Two electrons and a fixed charge of −1 in a cavity of radius 20, lowest ³Pᵉ state: a lower bound from the local energy, built term by term

Electrons 1 and 2 move around a fixed centre of charge −1. Their distances from it are a and b, and from each other u, and ∇ acts on the coordinates of both. A hard wall confines them to a ≤ 20 and b ≤ 20. E is the lowest level with orbital angular momentum 1 and even parity. In atomic units
  H = −∇²/2 + V, with V = 1/a + 1/b + 1/u.
A large variational calculation gives E ≈ 0.262602 (computed). The task is to prove a lower bound without a basis set.

The configurations are |a − b| ≤ u ≤ a + b, with a ≤ 20 and b ≤ 20. The cosines of the triangle's angles at 1, 2 and the centre are c₁ = (a² + u² − b²)/(2au), c₂ = (b² + u² − a²)/(2bu) and c = (a² + b² − u²)/(2ab). The Cartesian coordinates x₁, y₁, x₂, y₂ are measured from the centre. The lowest state with angular momentum 0 about the z axis is unique and has no nodes beyond those that its symmetry forces, so it is χ times a function of a, b and u that is symmetric in a and b, where χ = x₁y₂ − y₁x₂. As ∇²χ = 0, ∇²(χf) = χΔf, where Δf = ∇²f + 2∇χ·∇f/χ. Then
  |∇a|² = 1, |∇b|² = 1, |∇u|² = 2, ∇a·∇b = 0, ∇a·∇u = c₁, ∇b·∇u = c₂, Δa = 4/a, Δb = 4/b, Δu = 8/u.

The local energy of φ = χ exp(−S) is
  W = Hφ/φ = V + ΔS/2 − |∇S|²/2.
For any state ψ of this form, integration by parts gives ⟨ψ|H − W|ψ⟩ = ∫|∇ψ − ψ∇φ/φ|²/2 ≥ 0, so E ≥ inf W (Barta's inequality). Here S must be finite inside the region. It may have cusps, but no kink across a surface, which would add a delta function to W. W is concave in the coefficients of S, so optimizing them is a convex problem with one constraint for each configuration, and only a few constraints are active. Adding a multiple of f to S changes W at the rate Δf/2 − ∇S·∇f. It can raise the best bound by at most its coefficient times the sum of these rates, weighted by the active constraints' Lagrange multipliers. Limits are for ε → 0⁺. Where W diverges, the constraint is that its leading coefficient is not negative, and the rates are those of that coefficient. The rates use the printed coefficients. Multipliers and optimized values are only computed. The multipliers add up to 1, apart from those where W diverges, and negligible ones are left out. “Proved” means that W ≥ the bound, with its denominators cleared, was verified rigorously for all configurations by Bernstein subdivision. Proved bounds are rounded down, and the gaps and their percentages come from the bounds and E as printed.

Start with S = α(a + b) + βu + γ(ln(400 − a²) + ln(400 − b²)), for which
  W = (2α + 1)/a + (2α + 1)/b + (4β + 1)/u − β² − 5γ/(400 − a²) − 2γa²/(400 − a²)² − 5γ/(400 − b²) − 2γb²/(400 − b²)² − (α − 2γa/(400 − a²))²/2 − (α − 2γb/(400 − b²))²/2 − βc₁(α − 2γa/(400 − a²)) − βc₂(α − 2γb/(400 − b²)).
With γ = −1, β = −0.08 and α = 0.03, E ≥ 0.234 is proved, which leaves a gap of 0.029 to the computed E.
At the optimum, the active constraints are:
  (1) a = 14.9, b = 14.9, u = 24.4 (110° apart as seen from the centre): multiplier 1
  (2) a = 20 − ε, b = 20 − ε, u = ε (electrons 1 and 2 together, both at the wall): ε²W → −γ² − γ, multiplier 0.039
Constraint (1) lies on a = b, where
  W = −β²(4b² − u²)/(4b²) + 2(2α + 1)/b + (4β + 1)/u − 10γ/(400 − b²) − 4γb²/(400 − b²)² − (α + 0.5βu/b − 2γb/(400 − b²))².

Each new term comes from a scan of simple ones, with constants sized from the variational wave function. Every candidate in turn is added, with all the coefficients roughly optimized, and one is picked by how much of the gap it closes, with a penalty for a long Δf. The other candidates shown are sampled afterwards, favouring those that gain, but leaving out any that beat it or nearly tie. Pairs of the candidates shown are tried too, though some may be skipped. A pair is kept only if it looks clearly better than those tried that include the term picked and have no tiny coefficient. The search also tries dropping a term that it added earlier, or changing any constant in it. These tries are reported only when they are adopted.

Round 1. About 120 candidates are tried for a term δf, including these:
  f = a² + b², Δf = 20.
  f = (a − b)²/(100 + a + b), Δf = 8(a − b)/(a(100 + a + b)) − 8(a − b)/(b(100 + a + b)) + 4/(100 + a + b) − 4(a − b)²/(a(100 + a + b)²) − 4(a − b)²/(b(100 + a + b)²) + 4(a − b)²/(100 + a + b)³.
  f = ln(50 + a − b + u) + ln(50 − a + b + u).
  f = (b − u)²/(50 + a) + (a − u)²/(50 + b).
One more from the sample is left out, because its weighted sum of rates is unreliable.
With all the coefficients optimized again:
  f | rates at (1), (2) | weighted sum | best δ | bound
  a² + b² | 2.1, 0 | 2.1 | 0.012 | 0.2560
  (a − b)²/(100 + a + b) | 0.015, 0 | 0.015 | 0.82 | 0.2469
  ln(50 + a − b + u) + ln(50 − a + b + u) | −0.00071, 0 | −0.00071 | −8.5 | 0.2399
  (b − u)²/(50 + a) + (a − u)²/(50 + b) | 0.034, 0 | 0.034 | 0.028 | 0.2358
Keep a² + b², so that S = α(a + b) + βu + γ(ln(400 − a²) + ln(400 − b²)) + δ(a² + b²).
With δ = 0.0116, γ = −0.99, β = −0.06 and α = −0.316, E ≥ 0.2557 is proved, which leaves a gap of 0.0069.
At the optimum, the active constraints are:
  (1) a = 14, b = 12.2, u = 26.2 (in line on opposite sides of the centre): multiplier 0.82
  (2) a = 18.2, b = 18.2, u = 18.6 (61° apart as seen from the centre): multiplier 0.18
Constraint (1) lies on a = b + ℓ, u = 2b + ℓ for some ℓ, where
  W = (2α + 1)/b + 10δ − 5γ/((20 + b + ℓ)(20 − b − ℓ)) − 2γ(b + ℓ)²/((20 + b + ℓ)²(20 − b − ℓ)²) + (4β + 1)/(2b + ℓ) − 5γ/(400 − b²) − 2γb²/(400 − b²)² + (2α + 1)/(b + ℓ) − (α + β + 2δ(b + ℓ) − 2γ(b + ℓ)/((20 + b + ℓ)(20 − b − ℓ)))²/2 − (α + β + 2δb − 2γb/(400 − b²))²/2.

Round 2. About 120 candidates are tried for a term ηf, including these:
  f = (b − u)²/(5 + a)² + (a − u)²/(5 + b)².
  f = (a − b)²/(100 + a + b)², Δf = 8(a − b)/(a(100 + a + b)²) − 8(a − b)/(b(100 + a + b)²) + 4/(100 + a + b)² − 8(a − b)²/(a(100 + a + b)³) − 8(a − b)²/(b(100 + a + b)³) + 12(a − b)²/(100 + a + b)⁴.
  f = b(a − u)/(100 + a + u) + a(b − u)/(100 + b + u).
  f = (a² − b²)², Δf = 8a² + 8b².
  f = ln(30 + (a − b)²), Δf = 8(a − b)/(a(30 + (a − b)²)) − 8(a − b)/(b(30 + (a − b)²)) + 4/(30 + (a − b)²) − 8(a − b)²/(30 + (a − b)²)².
  f = a²b², Δf = 10a² + 10b².
  f = u/(10 + a + b), Δf = 8/(u(10 + a + b)) − 2(c₁ + c₂)/(10 + a + b)² − 4u/(a(10 + a + b)²) − 4u/(b(10 + a + b)²) + 4u/(10 + a + b)³.
With all the coefficients optimized again:
  f | rates at (1), (2) | weighted sum | best η | bound
  (b − u)²/(5 + a)² + (a − u)²/(5 + b)² | −0.022, 0.0078 | −0.017 | −0.29 | 0.2581
  (a − b)²/(100 + a + b)² | 0.00010, 0.00011 | 0.00010 | 14 | 0.2567
  b(a − u)/(100 + a + u) + a(b − u)/(100 + b + u) | −0.020, −0.051 | −0.026 | −0.27 | 0.2586
  (a² − b²)² | 1200, 2600 | 1500 | 0.0000020 | 0.2576
  ln(30 + (a − b)²) | 0.037, 0.067 | 0.042 | 0.020 | 0.2562
  a²b² | 1400, −11000 | −830 | −0.0000024 | 0.2571
  u/(10 + a + b) | −0.0030, 0.0017 | −0.0022 | −2.3 | 0.2590
Keep u/(10 + a + b), so that S = α(a + b) + βu + γ(ln(400 − a²) + ln(400 − b²)) + δ(a² + b²) + ηu/(10 + a + b).
With η = −2.3, δ = 0.012, γ = −1, β = −0.02 and α = −0.356, E ≥ 0.2588 is proved, which leaves a gap of 0.0038.
At the optimum, the active constraints are:
  (1) a = 16.1, b = 16.1, u = 25.4 (104° apart as seen from the centre): multiplier 0.73
  (2) a = 10, b = 10, u = 19.7 (160° apart as seen from the centre): multiplier 0.27
  (3) a = 20 − ε, b = 20 − ε, u = ε (electrons 1 and 2 together, both at the wall): ε²W → −γ² − γ, multiplier 0.026
  (4) a = ε, b = ε, u = ε² (both at the centre, in the same direction from the centre): ε²W → 4β + 2η/5 + 1, multiplier 0.0017

Round 3. About 110 candidates are tried for a term ζf, including these:
  f = 1/(20 + a + b + u), Δf = −4/(a(20 + a + b + u)²) − 4/(b(20 + a + b + u)²) − 8/(u(20 + a + b + u)²) + 4(2 + c₁ + c₂)/(20 + a + b + u)³.
  f = au/(20 + a + b + u) + bu/(20 + a + b + u).
  f = abu, Δf = 8ab/u + 4au/b + 4bu/a + 2ac₂ + 2bc₁.
  f = a²b².
  f = a⁴ + b⁴, Δf = 28a² + 28b².
With all the coefficients optimized again:
  f | rates at (1), (2), (3), (4) | weighted sum | best ζ | bound
  1/(20 + a + b + u) | 0.000077, −0.00024, 0, −0.01 | −0.000026 | −99 | 0.2603
  au/(20 + a + b + u) + bu/(20 + a + b + u) | −0.086, 0.22, 0, 0 | −0.0034 | −0.17 | 0.2595
  abu | −104, 175, 0, 0 | −29 | −0.000012 | 0.2593
  a²b² | −1300, 1400, 0, 0 | −570 | −0.0000013 | 0.2596
  a⁴ + b⁴ | −530, 3600, 0, 0 | 590 | 0.0000013 | 0.2594
Keep 1/(20 + a + b + u), so that S = α(a + b) + βu + γ(ln(400 − a²) + ln(400 − b²)) + δ(a² + b²) + ηu/(10 + a + b) + ζ/(20 + a + b + u).
With ζ = −100, η = −5.3, δ = 0.013, γ = −1, β = 0.03 and α = −0.4454, E ≥ 0.2602 is proved, which leaves a gap of 0.0024.
At the optimum, the active constraints are:
  (1) a = 16.3, b = 16.3, u = 25.6 (103° apart as seen from the centre): multiplier 0.48
  (2) a = 16.2, b = 9.9, u = 22.1 (114° apart as seen from the centre): multiplier 0.38
  (3) a = 11.1, b = 11.1, u = 16.8 (98° apart as seen from the centre): multiplier 0.14
  (4) a = 20 − ε, b = 20 − ε, u = ε (electrons 1 and 2 together, both at the wall): ε²W → −γ² − γ, multiplier 0.024
  (5) a = ε, b = ε, u = ε² (both at the centre, in the same direction from the centre): ε²W → 4β − ζ/100 + 2η/5 + 1, multiplier 0.00015

Round 4. About 100 candidates are tried for a term κf, including these:
  f = u²/(50 + u), Δf = 20/(50 + u) − 16u/(50 + u)² + 4u²/(50 + u)³.
  f = b(a − u)/(10 + a + u) + a(b − u)/(10 + b + u).
  f = ab/(a + b), Δf = 4a/(b(a + b)) + 4b/(a(a + b)) − 6a/(a + b)² − 6b/(a + b)² + 4ab/(a + b)³.
  f = u²/(100 + a + b), Δf = 20/(100 + a + b) − 4u²/(a(100 + a + b)²) − 4u²/(b(100 + a + b)²) − 4u(c₁ + c₂)/(100 + a + b)² + 4u²/(100 + a + b)³.
With all the coefficients optimized again:
  f | rates at (1), (2), (3), (4), (5) | weighted sum | best κ | bound
  u²/(50 + u) | −0.089, 0.058, 0.19, 0, 0 | 0.0059 | 0.16 | 0.26074
  b(a − u)/(10 + a + u) + a(b − u)/(10 + b + u) | 0.020, 0.045, −0.14, 0, 0 | 0.0071 | 0.044 | 0.26042
  ab/(a + b) | −0.0795, 0.0728, 0.0886, 0, 0 | 0.0019 | no gain (meaning under about 1% of what is left to gain)
  u²/(100 + a + b) | −0.048, 0.036, 0.11, 0, 0 | 0.0060 | 0.094 | 0.26067
Keep u²/(50 + u), so that S = α(a + b) + βu + γ(ln(400 − a²) + ln(400 − b²)) + δ(a² + b²) + ηu/(10 + a + b) + ζ/(20 + a + b + u) + κu²/(50 + u).
With κ = 0.16, ζ = −140, η = −3.5, δ = 0.013, γ = −0.9997, β = −0.115 and α = −0.421, E ≥ 0.26064 is proved, which leaves a gap of 0.0020.
At the optimum, the active constraints are:
  (1) a = 16.1, b = 16.1, u = 24.1 (97° apart as seen from the centre): multiplier 0.41998
  (2) a = 12.2, b = 12.2, u = 18 (95° apart as seen from the centre): multiplier 0.31
  (3) a = 17, b = 9, u = 26 (in line on opposite sides of the centre): multiplier 0.2
  (4) a = 17.2, b = 17.2, u = 34.4 (in line on opposite sides of the centre): multiplier 0.07
  (5) a = 19.97, b = 19.97, u = 1 (3° apart as seen from the centre): multiplier 0.00002

Round 5. About 50 candidates are tried for a term νf, including these:
  f = (a² − b²)²/(10 + u), Δf = 8a²/(10 + u) + 8b²/(10 + u) − 8(a² − b²)²/(u(10 + u)²) − 8ac₁(a² − b²)/(10 + u)² + 8bc₂(a² − b²)/(10 + u)² + 4(a² − b²)²/(10 + u)³.
  f = abu/(20 + a + b + u)².
  f = ln(300 + a² + b² + u²), Δf = 12(1000 + 3a² + 3b² + 2u²)/(300 + a² + b² + u²)².
  f = a⁴ + b⁴.
  f = ab, Δf = 4a/b + 4b/a.
With all the coefficients optimized again:
  f | rates at (1), (2), (3), (4), (5) | weighted sum | best ν | bound
  (a² − b²)²/(10 + u) | 61, 43, −120, 53, 290 | 19 | 0.000039 | 0.26114
  abu/(20 + a + b + u)² | −0.0123, 0.0139, 0.0150, −0.0297, 0.140 | 0.000067 | no gain
  ln(300 + a² + b² + u²) | −0.00869, 0.0214, −0.00297, −0.0289, −2.42 | 0.00032 | 0.44 | 0.26080
  a⁴ + b⁴ | −510, 4100, −930, −6500, −2100000 | 370 | 0.00000092 | 0.26090
  ab | −3.49, 3.92, 4.04, −8.49, −1330 | −0.063 | no gain
Keep (a² − b²)²/(10 + u), so that S = α(a + b) + βu + γ(ln(400 − a²) + ln(400 − b²)) + δ(a² + b²) + ηu/(10 + a + b) + ζ/(20 + a + b + u) + κu²/(50 + u) + ν(a² − b²)²/(10 + u).
With ν = 0.00004, κ = 0.17, ζ = −30, η = −1.8, δ = 0.0113, γ = −0.999, β = −0.144 and α = −0.323, E ≥ 0.26107 is proved, which leaves a gap of 0.0015.
At the optimum, the active constraints are:
  (1) a = 15.7, b = 15.7, u = 22.4 (91° apart as seen from the centre): multiplier 0.48198
  (2) a = 17.4, b = 10.8, u = 28.2 (in line on opposite sides of the centre): multiplier 0.35
  (3) a = 10.6, b = 10.6, u = 15.1 (91° apart as seen from the centre): multiplier 0.16
  (4) a = 16.5, b = 16.5, u = 33 (in line on opposite sides of the centre): multiplier 0.008
  (5) a = 19.97, b = 19.97, u = 1 (3° apart as seen from the centre): multiplier 0.00002
  (6) a = ε, b = ε, u = ε² (both at the centre, in the same direction from the centre): ε²W → 4β − ζ/100 + 2η/5 + 1, multiplier 0.000015

Round 6. About 30 candidates are tried for a term τf, including these:
  f = abu.
  f = (a − b)²/(10 + a + b)³, Δf = 8(a − b)/(a(10 + a + b)³) − 8(a − b)/(b(10 + a + b)³) + 4/(10 + a + b)³ − 12(a − b)²/(a(10 + a + b)⁴) − 12(a − b)²/(b(10 + a + b)⁴) + 24(a − b)²/(10 + a + b)⁵.
  f = (a − b)²/(100 + a + b)².
  f = ln(10 + a − b + u) + ln(10 − a + b + u).
  f = (a² − b²)².
  f = (a − b)²/(10 + u)², Δf = 8(a − b)/(a(10 + u)²) − 8(a − b)/(b(10 + u)²) + 4/(10 + u)² − 16(a − b)²/(u(10 + u)³) + 8(a − b)(c₂ − c₁)/(10 + u)³ + 12(a − b)²/(10 + u)⁴.
One more from the sample is left out, because its weighted sum of rates is unreliable.
With all the coefficients optimized again:
  f | rates at (1), (2), (3), (4), (5), (6) | weighted sum | best τ | bound
  abu | −31, 25, 150, −240, −270, 0 | 16 | 0.000025 | 0.26143
  (a − b)²/(10 + a + b)³ | 0.000028, −0.000079, 0.000066, 0.000025, 0.000016, 0 | −0.0000034 | −13 | 0.26117
  (a − b)²/(100 + a + b)² | 0.00012, −0.00030, 0.00014, 0.00011, 0.00010, 0 | −0.000024 | −11 | 0.26133
  ln(10 + a − b + u) + ln(10 − a + b + u) | −0.00466, −0.00866, 0.0312, −0.0217, 0.450, 0.8 | −0.00044 | −0.22 | 0.26118
  (a² − b²)² | 2000, −3900, 900, 2200, 3200, 0 | −240 | −0.00000094 | 0.26129
  (a − b)²/(10 + u)² | 0.0019, −0.0029, 0.0032, 0.0011, 0.017, 0 | 0.00042 | 0.38 | 0.26122
Keep abu, so that S = α(a + b) + βu + γ(ln(400 − a²) + ln(400 − b²)) + δ(a² + b²) + ηu/(10 + a + b) + ζ/(20 + a + b + u) + κu²/(50 + u) + ν(a² − b²)²/(10 + u) + τabu.
With τ = 0.000025, ν = 0.00006, κ = 0.18, ζ = −30, η = −0.8, δ = 0.0107, γ = −0.999, β = −0.18 and α = −0.2986, E ≥ 0.26139 is proved, which leaves a gap of 0.0012.

In all, S = −0.2986(a + b) − 0.18u − 0.999(ln(400 − a²) + ln(400 − b²)) + 0.0107(a² + b²) − 0.8u/(10 + a + b) − 30/(20 + a + b + u) + 0.18u²/(50 + u) + 0.00006(a² − b²)²/(10 + u) + 0.000025abu
gives E ≥ 0.26139. The gap is 4.2% of the first one. Optimized, all the terms give 0.26143, and leaving out one that was added earlier would give:
  without a² + b²: 0.2554
  without u/(10 + a + b): 0.26126
  without 1/(20 + a + b + u): 0.26137
  without u²/(50 + u): 0.26071
  without (a² − b²)²/(10 + u): 0.26074